Diffusion coefficient of an exclusion process whose hops depend on four neighbours

Each site of an infinite chain is empty (0) or holds a particle (1). Strings of adjacent sites change at these rates:
001000 ⇌ 000100: 1 both ways
001001 ⇌ 000101: 1 both ways
001010 ⇌ 000110: 1 both ways
001011 ⇌ 000111: 3 both ways
011000 ⇌ 010100: 1 both ways
011001 ⇌ 010101: 3 both ways
011010 ⇌ 010110: 2 both ways
011011 ⇌ 010111: 1 both ways
101000 ⇌ 100100: 1 both ways
101001 ⇌ 100101: 2 both ways
101010 ⇌ 100110: 3 both ways
101011 ⇌ 100111: 1 both ways
111000 ⇌ 110100: 3 both ways
111001 ⇌ 110101: 1 both ways
111010 ⇌ 110110: 1 both ways
111011 ⇌ 110111: 1 both ways
In equilibrium the sites are independent, and 0, 1 have probabilities 1/2, 1/2. Particles are conserved, so there is no gap: if nothing else is conserved, hydrodynamics predicts that a wave of small wave number k relaxes at the rate Dk². Bound the Green–Kubo coefficient D.

Bounds are rounded outwards (lower ones down, upper ones up). Percentages come from the printed bounds, and the one after “at least” is rounded down.

The density is 1/2, and the particle number's variance per site is χ = 1/4. By the Varadhan–Spohn formula, Dχ is the infimum of ΣPc(d + δG)². The sum is over the forward moves, of probability P, rate c and particle displacement d, and δG is the change in any weighted count G of local patterns. G = 0 gives Dχ ≤ (1/64) + (1/64) + (1/64) + (1/64)(3) + (1/64) + (1/64)(3) + (1/64)(2) + (1/64) + (1/64) + (1/64)(2) + (1/64)(3) + (1/64) + (1/64)(3) + (1/64) + (1/64) + (1/64) = 13/32, so D ≤ 13/8.

Upper bounds. Let N count a pattern, with * for any site. Scaling one count optimally removes b²/A, where b = ΣPc·d·δG and A = ΣPc·δG². For G = N(1*111) − N(111*1), the flux Pc splits by (d, δG) as (1, −1): 45/512, (1, 0): 263/1024, (1, 1): 15/256, (1, 2): 3/1024. The distinct gains from a pattern of up to 5 sites that contains no 0, alone or less its mirror image:
G | b | A | D ≤
N(1*11) | −1/64 | 5/32 | 1.619
N(1**11) | −1/128 | 71/256 | 1.625
N(1*111) | −3/256 | 25/256 | 1.620
N(1*11) − N(11*1) | −1/32 | 19/64 | 1.612
N(1**11) − N(11**1) | −1/64 | 57/256 | 1.621
N(1*111) − N(111*1) | −3/128 | 81/512 | 1.612
Together, N(1*111) − N(111*1), N(1*11) − N(11*1) and N(1**11) − N(11**1) have A = [[81,66,47], [66,152,−20], [47,−20,114]]/512 and b = (−3/128, −1/32, −1/64). The weights −A⁻¹b = (0, 62/529, 48/529) remove b·A⁻¹b, and give D ≤ 1.605.

Lower bounds. Take other reversible rates a, of either sign, on the same moves, such that forward minus backward rates in a window equal h(window less its last site) − h(window less its first). Then ΣPa·δG = 0 for every G, and Cauchy–Schwarz gives Dχ ≥ (ΣPad)²/Σ(Pa²/c).
With each rule padded to 6 sites, take a = 3 for 001000→000100, 4 for 001001→000101, 5 for 001010→000110, 4 for 001011→000111, 5 for 011000→010100, 6 for 011001→010101, 5 for 011010→010110, 4 for 011011→010111, 4 for 101000→100100, 5 for 101001→100101, 6 for 101010→100110, 5 for 101011→100111, 4 for 111000→110100, 5 for 111001→110101, 4 for 111010→110110, 3 for 111011→110111. Then h = 3[**1**] + [**1*1] + 2[**11*] − 2[**111] − [*1**1] − [*1*1*] + 2[*1*11] + 2[*11**] − 2[*111*] − [1**1*] + [1*1**] + 2[11*1*] − 2[111**], where brackets test a pattern. So Dχ ≥ (9/8)²/(725/192), and D ≥ 972/725.

Optimizing over all patterns, or all such rates, within a window:
sites | independent choices of a | D ≥ | D ≤ | seconds
2 | – | – | 1.625 | 0.01
3 | – | – | 1.625 | <0.01
4 | – | – | 1.612 | <0.01
5 | – | – | 1.605 | 0.01
6 | 4 | 1.3407 | 1.487 | 0.05
7 | – | – | 1.483 | 0.2
8 | 10 | 1.342 | 1.482 | 0.8
10 | 32 | 1.390 | – | 2

So 1.390 ≤ D ≤ 1.482, a width of 6.2% of the upper bound. The uncorrelated estimate G = 0 is too high by at least 9.6%. With the same rates at other densities (a on 8 sites, G on 7):
density | bound from G = 0 | D ≥ | D ≤
1/10 | 1.081 | 1.052 | 1.065
1/4 | 1.352 | 1.201 | 1.275
3/4 | 1.352 | 1.201 | 1.275
9/10 | 1.081 | 1.052 | 1.065